Anisotropic two-photon Rabi model: bounds on ⟨σz⟩

A doublet (σz = ±1, σ₊ = σ₋† = |↑⟩⟨↓|) couples to an untruncated oscillator a. In units of a's quantum,
H = a†a + σz + 0.4(a²σ₊ + a†²σ₋) + 0.1(a†²σ₊ + a²σ₋).
Enclose ⟨σz⟩ in the lowest of the states that H connects to |0,↑⟩ (no quanta).

Bounds are rounded outwards (lower ones down, upper ones up), and pivots are rounded down. Widths come from the printed numbers.

a²σ₋ annihilates |0,↑⟩, and a†²σ₋ and a†²σ₊ alternately generate |0,↑⟩, |2,↓⟩, |4,↑⟩, |6,↓⟩, |8,↑⟩, …. In this chain d(n) = ⟨n|H|n⟩ and β(n) = ⟨n−1|H|n⟩², counting sites from 0.
|4j,↑⟩: d(2j) = 4j + 1, β(2j) = 0.01(4j)(4j−1).
|4j+2,↓⟩: d(2j+1) = (4j+2) − 1 = 4j + 1, β(2j+1) = 0.16(4j+2)(4j+1).
Thus d = 1, 1, 5, 5, 9, 9, 13, 13, … and β = 0, 0.32, 0.12, 4.8, 0.56, 14.4, 1.32, 29.12, ….

The lowest state is a trial state for H + εσz, whose lowest level therefore obeys E(ε) ≤ E(0) + ε⟨σz⟩. So E(0) is needed from above, and E(±ε) from below. The state ψ = (97, −100, 10, −5) has Σψ² = 19534 and Σdψ² = 9409 + 10000 + 500 + 125 = 20034, and the links subtract 2(9700√0.32 + 1000√0.12 + 50√4.8) ≥ 11886.2, so ⟨H⟩ ≤ (20034 − 11886.2)/19534 ≤ 0.4172. Its own value of σz, (9409 − 10000 + 100 − 25)/19534 ≈ −0.0264, is no bound.

For ε = 0.05, d(2j) = 4j + 1.05 and d(2j+1) = 4j + 0.95. For any weight q > 0, a link can lower the energy by at most qψ(n)² + (β/q)ψ(n−1)², by a completed square. So H ≥ diag R, with R(n) = d(n) − q(n) − β(n+1)/q(n+1) and q(0) = 0. The weights q(2j) = 0.625(4j) and q(2j+1) = 0.625(4j+2) give
R(2j) = 4j + 1.05 − 0.625(4j) − 0.256(4j+1) = 0.476j + 0.794,
R(2j+1) = 4j + 0.95 − 0.625(4j+2) − 0.016(4j+3) = 1.436j − 0.348.
Beyond site 3, R(n) ≥ R(4) = 1.746 ≥ x = 0.4134, so there the pivots of H − x, eliminated inwards by p(n) = d(n) − x − β(n+1)/p(n+1), are at least q(n). From q(4) = 5, rounding down:
p(3): 4.5366 − 0.56/5 → 4.4246
p(2): 4.6366 − 4.8/4.4246 → 3.5517
p(1): 0.5366 − 0.12/3.5517 → 0.5028
p(0): 0.6366 − 0.32/0.5028 → 0.0001
All are positive, so E(0.05) ≥ 0.4134.

For ε = −0.05, d(2j) = 4j + 0.95 and d(2j+1) = 4j + 1.05. The same q gives R(2j) = 0.476j + 0.694 and R(2j+1) = 1.436j − 0.248. Beyond site 3, R(n) ≥ R(4) = 1.646 ≥ x = 0.416, and from q(4) = 5:
p(3): 4.634 − 0.56/5 → 4.522
p(2): 4.534 − 4.8/4.522 → 3.4725
p(1): 0.634 − 0.12/3.4725 → 0.5994
p(0): 0.534 − 0.32/0.5994 → 0.0001
So E(−0.05) ≥ 0.416.

Hence ⟨σz⟩ ≥ (0.4134 − 0.4172)/0.05 = −0.076 and ⟨σz⟩ ≤ (0.4172 − 0.416)/0.05 = 0.024. With more digits in the energies:
last site kept | ε | lower | upper | width/range of σz
1 | ±0.1 | −0.38 | 0.30 | 0.34
1 | ±0.01 | −2.51 | 2.42 | 2.5
1 | ±0.001 | −24.6 | 24.5 | 25
3 | ±0.1 | −0.12 | 0.07 | 0.095
3 | ±0.01 | −0.048 | −0.004 | 0.022
3 | ±0.001 | −0.16 | 0.11 | 0.14
8 | ±0.1 | −0.12 | 0.07 | 0.095
8 | ±0.01 | −0.035 | −0.017 | 0.0090
8 | ±0.001 | −0.0271 | −0.0252 | 9.5e-4

The curvature −E″(0) ≈ 1.7 adds about 1.7|ε| to the width at small ε, while errors in the energies are divided by |ε|. From the row with last site 8 and ε = ±0.001, −0.0271 ≤ ⟨σz⟩ ≤ −0.0252.